Hydrogen at the focus of a hard spheroid

Let r₁ and r₂ be the distances from z = −0.25 and z = 0.25 on the axis. An electron is kept to r₁ + r₂ < 1, with ψ = 0 on the boundary and H = −½∇² − 1/r₂, in atomic units. Enclose E, the lowest level with L_z = 0, in the 3D continuum.

Bounds are rounded outwards (lower ones down, upper ones up), as are the least and greatest ratios before they are added. Gaps come from the printed numbers.

Removing the wall gives E ≥ −1/2. The ball of radius 0.25 about the nucleus fits inside, so a local-energy bound in it gives E ≤ 69.10. The ball of radius 0.75 contains the cavity, so a local-energy bound in it gives E ≥ 5.4033.

With ξ, η = (r₁ ± r₂)/0.5 and ψ = f(ξ)g(η), 2r₁r₂(H − ε)ψ/ψ = α(ξ) + β(η), where
  αf = (1 − ξ²)f″ − 2ξf′ − (0.125εξ² + ½ξ)f,
  βg = (η² − 1)g″ + 2ηg′ + (0.125εη² − ½η)g.
For positive f and g that vanish at the wall, min α + min β ≥ 0 proves E ≥ ε, and max α + max β ≤ 0 proves E ≤ ε, since (H − ε)ψ/ψ then has one sign (Barta). Put ξ = 1 + t in f and η = 1 − 2t in g, with derivatives in t from now on. When a quotient's numerator and denominator are expanded in t^j(1 − t)^(n − j), it is a weighted mean of the ratios of their coefficients.

At ε = 18:
  αf = −(2t + t²)f″ − (2 + 2t)f′ − (2.75 + 5t + 2.25t²)f, and a finite α needs f″(1) = −(4/3)f′(1),
  f = (1 − t)(9 − 2t − t²) = 9 − 11t + t² + t³,
  α = (−2.75 − 3.5t + 4.5t² + 9.5t³ + 2.25t⁴)/(9 − 2t − t²),
  with ratios −2.75/9 ≈ −0.306, −14.5/34 ≈ −0.426, −22.5/47 ≈ −0.479, −3/28 ≈ −0.107, 10/6 ≈ 1.667.
  βg = −(t − t²)g″ − (1 − 2t)g′ + (1.75 − 8t + 9t²)g,
  g = 3 + 3t − 3t² − 3t³ + 2t⁴,
  β = (2.25 − 0.75t + 6.75t² − 22.25t³ + 40.5t⁴ − 43t⁵ + 18t⁶)/(3 + 3t − 3t² − 3t³ + 2t⁴),
  with ratios 2.25/3 ≈ 0.750, 12.75/21 ≈ 0.607, 36.75/57 ≈ 0.645, 42.25/75 ≈ 0.563, 40.5/50 ≈ 0.810, 8/16 ≈ 0.500, 1.5/2 ≈ 0.750.
Since −0.48 + 0.50 > 0, E ≥ 18.

At ε = 22:
  αf = −(2t + t²)f″ − (2 + 2t)f′ − (3.25 + 6t + 2.75t²)f,
  f = (1 − t)(13 − t − 4t² + t³) = 13 − 14t − 3t² + 5t³ − t⁴,
  α = (−14.25 + 5.25t − 8.75t² + 3.5t³ + 5t⁴ − 2.75t⁵)/(13 − t − 4t² + t³),
  with ratios −14.25/13 ≈ −1.096, −66/64 ≈ −1.031, −130.25/122 ≈ −1.068, −133.75/113 ≈ −1.184, −64.5/51 ≈ −1.265, −12/9 ≈ −1.333.
  βg = −(t − t²)g″ − (1 − 2t)g′ + (2.25 − 10t + 11t²)g,
  g = 3 + 4t − 4t² − 3t³ + 2t⁴,
  β = (2.75 + 3t − 13t² + 9.25t³ + 30.5t⁴ − 53t⁵ + 22t⁶)/(3 + 4t − 4t² − 3t³ + 2t⁴),
  with ratios 2.75/3 ≈ 0.917, 19.5/22 ≈ 0.886, 43.25/61 ≈ 0.709, 42.25/81 ≈ 0.522, 51.5/54 ≈ 0.954, 15.25/17 ≈ 0.897, 1.5/2 ≈ 0.750.
Since −1.03 + 0.96 < 0, E ≤ 22.

Polynomials fitted to flatten α and β do better, and are checked exactly. Numerical solutions guide the fits and each ε. The ranges are taken at ε ≈ E, and gaps are relative to the rise 20.6 above the free level.
degree | range of α | range of β | lower | upper | relative gap | seconds
2 | 2.2 | 0.50 | 7 | 33 | 1.3 | 0.2
3 | 0.71 | 0.24 | 17.1 | 25.0 | 0.38 | 0.2
4 | 0.038 | 0.025 | 19.88 | 20.33 | 0.022 | 0.2
6 | 1.9e-4 | 5.4e-4 | 20.1217 | 20.1265 | 2.3e-4 | 0.1
8 | 5.1e-7 | 6.2e-6 | 20.124032 | 20.124076 | 2.1e-6 | 0.2
11 | 8.7e-11 | 5.3e-9 | 20.124053759 | 20.124053794 | 1.7e-9 | 0.2
α and β approach the separation constants −0.7280 and 0.7280 (uncertified).

Scaling the wall and both foci together:
focus's z | lower | upper
0.175 | 43.58911 | 43.58912
0.225 | 25.35762 | 25.35763
0.25 | 20.12405 | 20.12406
0.35 | 9.39696 | 9.39697